The spatial extent of BeF⁺ from energy bounds alone

BeF⁺ has a bond of 1.32 Å, with z pointing from Be to F. Ĥ is the Coulomb Hamiltonian of 8 electrons (4 more are frozen) in 8 orbitals: 3σ² 4σ² 1π⁴ of Hartree–Fock (RHF) in cc-pVTZ, and the 4 virtual combinations closest to the ANO-RCC-MB space. Its rounded integrals define a finite-basis problem, not the continuum one. Energies are in mEh, with totals counted from E(RHF) = −113.832 Eh. The Fock levels are 3σ −1829 (86% on F), 4σ −961 (97% on F), 1π −898 (93% on F), 5σ −316 (100% on Be), 2π −128 (93% on Be) and 6σ 160 (83% on Be). Percentages are uncertified weights of orbitals on atoms and, below, of vectors in excitations i → a of the RHF determinant (only the largest are listed).

ψ is the lowest of 492 ¹A₁ states (in C₂v), and A is the spatial extent, Σr² over the 8 active electrons, about the centre of nuclear charge (in a₀²). Operators are projected on these states. Enclose ⟨A⟩ in ψ from the concavity of the lowest energy of Ĥ + λA, using a sharp floor under the second level and these trial states, found anew at each λ in fixed orbitals: configuration interaction truncated by excitation rank. Bounds are rounded outwards. Widths are taken from the printed bounds; other table entries, intermediate steps and diagnostics use unrounded values.

As exceptions, the worked example's bounds on ⟨A⟩, its δ, each λ* and ratios quoted in the text come from the printed numbers. The Ritz bound U is rounded up, and Temple's L down.

Shell by shell, RHF gives 2×1.647 (3σ) + 2×2.359 (4σ) + 4×2.332 (1π) ≈ 17.34. A's spectrum lies between A₋ = 16 and A₊ = 97. With ψ as a trial state, the lowest ¹A₁ level of Ĥ + λ(A − 17.3) obeys E₀(λ) ≤ E₀(0) + λ(⟨A⟩ − 17.3). So ⟨A⟩ is enclosed by a Ritz bound U ≥ E₀(0) and Temple's L = E − σ²/(β − E) ≤ E₀(±λ), where E and σ are a trial state's mean energy and spread. β is the second level (at λ = 0, 91% 4σ → 5σ) rounded down, and is proved by an untimed Cholesky factorization after lifting the lowest state. λ is in mEh per a₀².

CISDT (159 functions) has U = −25.368. At λ = 5, L = −22.6677 − 11.956²/(354 + 22.6677) ≈ −23.048, so ⟨A⟩ ≥ 17.3 + (−23.048 + 25.368)/5 ≈ 17.76. At λ = −5, L = −29.3440 − 15.807²/(237 + 29.3440) ≈ −30.283, so ⟨A⟩ ≤ 17.3 + (−25.368 + 30.283)/5 ≈ 18.29.
λ | E | σ | β | L | ⟨A⟩
−20 | −52.544 | 27.6 | 52 | −59.838 | ≤ 19.03
−10 | −34.888 | 18.8 | 176 | −36.557 | ≤ 18.42
−5 | −29.344 | 15.8 | 237 | −30.283 | ≤ 18.29
−2 | −26.791 | 14.4 | 273 | −27.482 | ≤ 18.36
−1 | −26.053 | 14.0 | 285 | −26.680 | ≤ 18.62
0 | −25.368 | 13.6 | 296 | −25.942 | –
1 | −24.734 | 13.2 | 308 | −25.258 | ≥ 17.41
2 | −24.149 | 12.9 | 320 | −24.629 | ≥ 17.66
5 | −22.668 | 12.0 | 354 | −23.048 | ≥ 17.76
10 | −21.017 | 10.9 | 409 | −21.293 | ≥ 17.70
20 | −20.187 | 10.0 | 512 | −20.376 | ≥ 17.54

Summed over excited states, the uncertified curvature −E₀″(0) is χ = 2×3.36²/500 (83% 1π → 2π) + 2×1.37²/1626 (67% 3σ → 6σ) + … ≈ 0.0511. If the uncertainty δ = U − L(0) = 0.574 and χ stayed constant, ±λ would give a width of 2δ/λ + χλ, which is least, 0.48, at λ* = √(1.148/0.0511) ≈ 4.7. Of the actual 0.53, rounding aside, about 49% comes from curvature, 47% from the errors of L and the rest from the error of U.

For each trial space, trying round λ in a range set by λ*, the excitation gap and A's spread, and with the width in units of 0.622, the distance from RHF's 17.340 to the uncertified true 17.962:
trial | dimension | ms each | δ | λ* | best λ tried | lower | upper | width
RHF | 1 | <0.1 | 150 | 77 | 100, −10 | A₋ | 43 | 43
CISD | 51 | 0.2 | 21 | 29 | 50, −10 | 17.0 | 21.5 | 7.2
CISDT | 159 | 0.7 | 0.57 | 4.7 | ±5 | 17.76 | 18.29 | 0.85
CISDTQ | 333 | 3 | 0.25 | 3.1 | 5, −2 | 17.80 | 18.17 | 0.59
CISDTQ5 | 441 | 5 | 0.010 | 0.63 | ±0.5 | 17.929 | 17.996 | 0.11

From CISDT to CISDTQ5, δ shrinks 57-fold and the width 7.9-fold. The RHF value, 17.3397, is first excluded by CISDT, and CISDTQ5 proves that correlation in this space raises ⟨A⟩ by 0.589 to 0.657 a₀². Of the uncertified shift, 0.622, changes of occupation (chiefly 3σ −0.004, 4σ −0.006, 1π −0.028, 2π +0.027 and 6σ +0.008) supply 0.342. The other 0.280 is off-diagonal, A_pq times the density matrix, with its largest term from 1π–2π (4×1.49×0.0466 ≈ 0.28).

Varying Be–F, with new orbitals but λ kept near its best value above, CISDTQ5 gives:
Be–F | RHF value | β − U | δ | λ | lower | upper
1.10 Å | 15.44 | 384 | 0.0032 | ±0.5 | 15.898 | 15.930
1.32 Å | 17.34 | 321 | 0.010 | ±0.5 | 17.929 | 17.996
1.50 Å | 19.02 | 266 | 0.016 | ±0.5 | 19.754 | 19.854
1.80 Å | 22.18 | 180 | 0.014 | ±0.5 | 23.37 | 23.51
2.10 Å | 26.12 | 124 | 0.0045 | ±0.5 | 28.62 | 28.93

So ⟨A⟩ rises at each step from 1.10 Å to 2.10 Å.